An electron in an island with two mirror planes and 7 facets

In nm, the crystal is cut out by z ≥ 0, y ≤ 3, x + z ≤ 4 and y + z ≤ 4, with their images under sign changes of x and y. Bound the lowest eigenvalue λ of the continuum −∇² with hard walls, and the confinement energy 38.1λ/m meV for an effective mass of m = 0.04 electron masses.

Bounds are rounded outwards (lower ones down, upper ones up). Gaps, percentages and energies in meV come from the printed bounds.

facet | copies | corners | area | distance from (0, 0, 3/2) | copies×area/distance
z = 0 | 1 | (−4, −3, 0), (4, −3, 0), (4, 3, 0), (−4, 3, 0) | 48 | 3/2 | 32
y = 3 | 2 | (−4, 3, 0), (−3, 3, 1), (3, 3, 1), (4, 3, 0) | 7 | 3 | 14/3
x + z = 4 | 2 | (3, −3, 1), (4, −3, 0), (4, 3, 0), (3, 3, 1), (0, 0, 4) | 15√2 | 5√2/4 | 24
y + z = 4 | 2 | (−3, 3, 1), (0, 0, 4), (3, 3, 1) | 9√2 | 5√2/4 | 72/5

The volume is 24 + 14 + 25 + 15 = 78, and a ball of that volume has a lower level (Faber–Krahn), so λ ≥ 1.404. A trial state that is constant on scaled copies of the surface gives λ ≤ π²Σ(area/distance)/(3×volume) ≈ π²×75.067/(3×78.000), at most 3.167.

The section at height z has the area S = 48 − 12z for 0 ≤ z ≤ 1 and 64 − 32z + 4z² for 1 ≤ z ≤ 4. By Faber–Krahn in the plane it costs at least V = (2.4048255…)²π/S, so the lowest level of −f″ + Vf is a lower bound. With each slab's least V, integrate −f″ + Vf = 1.7f downwards from f(4) = 0:

down to z | largest S | V ≥ | −f′/f
3.75 | 0.2500 | 72.6 | 8.67
3.5 | 1.000 | 18.1 | 4.46
3.25 | 2.250 | 8.07 | 2.95
3 | 4.000 | 4.54 | 2.13
2.75 | 6.250 | 2.90 | 1.60
2.5 | 9.000 | 2.01 | 1.20
2.25 | 12.25 | 1.48 | 0.879
2 | 16.00 | 1.13 | 0.601
1.75 | 20.25 | 0.897 | 0.344
1.5 | 25.00 | 0.726 | 0.088
1.25 | 30.25 | 0.600 | −0.189
1 | 36.00 | 0.504 | −0.521
0.75 | 39.00 | 0.465 | −0.968
0.5 | 42.00 | 0.432 | −1.72
0.25 | 45.00 | 0.403 | −3.69
0 | 48.00 | 0.378 | −77

With no node, λ ≥ 1.7. Among states even under x → −x and y → −y, Liu's Crouzeix–Raviart bound (10645 faces) puts the first two levels above 1.92 and 3.74. Given the second, Lehmann–Goerisch turns each Ritz upper bound into a lower one, here with polynomials on 65 tetrahedra:

degree | functions | lower | upper | gap/upper | time
2 | 78 | 2.06 | 2.21 | 6.8% | 20 ms
3 | 272 | 2.1384 | 2.1450 | 0.31% | 40 ms
4 | 656 | 2.14190 | 2.14224 | 0.016% | 0.1 s
6 | 2254 | 2.142093 | 2.142126 | 0.0015% | 0.4 s

With 2.142093 ≤ λ ≤ 2.142126, the energy is 2040.34 to 2040.38 meV, of which Faber–Krahn proves 66% and the slices 79%. The lowest level that is odd under x → −x lies in [3.5267, 3.5292], by the same method, so it is 1318.8 to 1321.3 meV higher. The lowest level that is odd under y → −y lies in [3.5376, 3.5398], by the same method, so it is 1329.1 to 1331.4 meV higher.